Rydberg blockade on a 21-site patch of the honeycomb lattice, at detuning Δ = 6

21 atoms sit on a triangular grid of spacing 1 (dots are empty):
   1   2   .   3
 4   .   5   6
   7   8   .   9
10   .  11  12
  13  14   .  15
16   .  17  18
  19  20   .  21
A radius of 1.9 blockades 64 pairs. No such pair may be doubly excited. In units of half the Rabi frequency, H = −Σ σˣᵢ − Δk on the allowed configurations, where k counts excited atoms and Δ = 6. Bound the lowest energy E₀.

Bounds, including those on Hψ/ψ, ⟨k⟩ and the cliques' levels, are rounded outwards (lower ones down, upper ones up). Widths come from the printed bounds.

Keeping the blockade only inside the cliques {1,2,4}, {3,5,6,9}, {7,10,13}, {8,11,12,14}, {15,17,18,21}, {16,19,20} enlarges the space, which can only lower the energy. Each clique is then a superatom whose drive grows as √size, with lowest level −(6 + √(36 + 4×4))/2 > −6.606 and −(6 + √(36 + 4×3))/2 > −6.465, so E₀ ≥ −3×6.606 − 3×6.465 = −39.213.

Off-diagonal elements are ≤ 0, so E₀ ≥ min Hψ/ψ for any ψ > 0 (Barta). The N(k) configurations with k excitations leave at most F(k) atoms free to be excited. Take ψ = 1.86ᵏ. Then Hψ/ψ (last column) is lowest for an excited set that leaves the most free:
k | N | such a set | its free atoms | F | −k/1.86 − 6k − 1.86F ≥
0 | 1 | {} | {1…21} | 21 | −39.06
1 | 21 | {3} | {1,2,4,7,8,10…21} | 17 | −38.16
2 | 146 | {1,3} | {8,10…21} | 13 | −37.26
3 | 415 | {1,3,21} | {8,10…14,16,19,20} | 9 | −36.36
4 | 486 | {2,3,12,21} | {7,10,13,16,19,20} | 6 | −37.32
5 | 212 | {2,3,7,12,21} | {16,19,20} | 3 | −38.27
6 | 27 | {1,3,8,13,15,20} | {} | 0 | −39.23
So this ψ gives E₀ ≥ −39.23. From above, ψ = 7.5ᵏ weights the rows by N×56.25ᵏ, mostly k = 5 (12.2%) and k = 6 (87.3%). The unrounded weights give ⟨k⟩ ≥ 5.8679, so E₀ ≤ −(6 + 2/7.5)⟨k⟩ ≤ −36.77.

Now let ψ be any function of k. Barta gives E₀ ≥ −38.79 if every ratio r(k) = ψ(k+1)/ψ(k) has F(k)r(k) ≤ 38.79 − 6k − k/r(k−1). Rounding each down:
  r(0) = 38.79/21 → 1.847
  r(1) = (38.79 − 6 − 1/1.847)/17 → 1.896
  r(2) = (38.79 − 12 − 2/1.896)/13 → 1.979
  r(3) = (38.79 − 18 − 3/1.979)/9 → 2.141
  r(4) = (38.79 − 24 − 4/2.141)/6 → 2.153
  r(5) = (38.79 − 30 − 5/2.153)/3 → 2.155
and finally 38.79 − 36 − 6/2.155 ≈ 0.0058 ≥ 0. This is a tridiagonal eigenproblem with squared off-diagonals (k+1)F(k) = 21, 34, 39, 36, 30, 18. Rayleigh's upper bound replaces F(k) by its mean (k+1)N(k+1)/N(k), giving 21, 2²×146/21 ≈ 27.8, 3²×415/146 ≈ 25.6, 4²×486/415 ≈ 18.7, 5²×212/486 ≈ 10.9, 6²×27/212 ≈ 4.58.

Barta's and Rayleigh's bounds, each optimized separately, with parameters counted after symmetry and widths relative to the 1.5446 that driving provably gains below −36:
  ψ(k), from the two tridiagonal eigenvalues (6 parameters): [−38.7853, −36.7833], 130%
  a factor per excited atom (12 parameters): [−39.1337, −37.4797], 107%
  × a function of k (17 parameters): [−38.4359, −37.4798], 62%
  × a factor per free atom (28 parameters, 0.3 s): [−37.7148, −37.5313], 12%
  × pair factors at distance 2 in the blockade graph (69 parameters, 0.6 s): [−37.6091, −37.5396], 4.5%
  eigenvector (all 1308 configurations): [−37.5447, −37.5446]

Eigenvectors also give E₀ ≥ −36.1066 at Δ = 5.75 and −38.9872 at 6.25. By concavity in Δ, the ground state's ⟨k⟩ lies between 4(37.5446 − 36.1066) = 5.752 and 4(38.9872 − 37.5446) = 5.7704. So a measurement finds one of the 27 maximum independent sets with probability ≥ ⟨k⟩ − 5 ≥ 0.752 (numerically 0.78).